Bazley's bounds for two particles in a three-dimensional trap, with van der Waals repulsion

Two particles in ℝ³ have H = ½(p₁² + p₂² + r₁² + r₂²) + V in oscillator units, with V = 200/r⁶ at distance r. E is the lowest level with relative angular momentum 2 (as for bosons) and an unexcited centre of mass.

Bounds are rounded outwards (lower ones down, upper ones up). Gaps and other percentages come from the printed numbers.

Write the state as f(r) times the free r² exp(−r²/4). On f, H = 5 + K + V, and means ⟨…⟩ have the weight r⁶ exp(−r²/2). Here Krᵏ = k rᵏ − k(k + 5) rᵏ⁻², so Kr² = −14 + 2r². ⟨Krᵏ⟩ = 0 gives ⟨r⁻⁶⟩ = 1/15, ⟨r⁻⁴⟩ = 1/15, ⟨r⁻²⟩ = 1/5, ⟨r²⟩ = 7, ⟨r⁴⟩ = 63, ⟨r⁶⟩ = 693, ⟨r⁸⟩ = 9009 and ⟨r¹⁰⟩ = 135135.

K has eigenfunctions f₀ = 1 and f₁ = 1 − (1/7)r², at 0 and 2, and ⟨f₁²⟩ = ⟨1 − (2/7)r² + (1/49)r⁴⟩ = 1 − 2 + 9/7 = 2/7. If P projects on the first n, Schwarz's inequality gives Bazley's V ≥ P(PV⁻¹P)⁻¹P. K plus this smaller operator is an n × n matrix with all other levels untouched, so its levels are lower bounds. V⁻¹ = r⁶/200 needs
⟨f₀|r⁶|f₀⟩ = ⟨r⁶⟩ = 693
⟨f₀|r⁶|f₁⟩ = ⟨r⁶ − (1/7)r⁸⟩ = 693 − 1287 = −594
⟨f₁|r⁶|f₁⟩ = ⟨r⁶ − (2/7)r⁸ + (1/49)r¹⁰⟩ = 693 − 2574 + 19305/7 = 6138/7.
Normalized, V⁻¹ ≈ [[3.465, −5.556], [−5.556, 15.35]], which is inverted before rounding.
n = 1 gives the level 200/693 ≈ 0.289 < 2, so E − 5 ≥ 0.288.
For n = 2, inverting and adding K gives [[0.6882, 0.2492], [0.2492, 2.1554]], with lowest eigenvalue 1.4218 − √(0.7336² + 0.2492²) ≈ 0.647 < 4, so E − 5 ≥ 0.647.

From above, ⟨1/r⁶ − (1/7)/r⁴⟩ = 1/15 − 1/105 = 2/35 and ⟨1/r⁶ − (2/7)/r⁴ + (1/49)/r²⟩ = 1/15 − 2/105 + 1/245 = 38/735 give the Ritz matrix [[13.333, 21.381], [21.381, 38.190]], with lowest eigenvalue 25.7615 − √(12.4285² + 21.381²) ≈ 1.031. Here are the bounds on E − 5, with gaps relative to V's shift of this level, about 0.955.
n | lower | upper | gap
1 | 0.288 | 13.334 | 1366%
2 | 0.647 | 1.032 | 40%
4 | 0.927 | 1.010 | 8.7%
8 | 0.947 | 0.958 | 1.2%
16 | 0.9539 | 0.9554 | 0.16%
32 | 0.954522 | 0.954609 | 0.0091%
The last step divides the gap by 0.16/0.0091 ≈ 18, and 63% of the rest is the lower bound's, measured from the middle of the final enclosure. Inner projections and Rayleigh–Ritz on 24 powers of r, odd ones included (0.21 s), give 0.9545757 ≤ E − 5 ≤ 0.9545777. Altogether 5.9545757 ≤ E ≤ 5.9545777.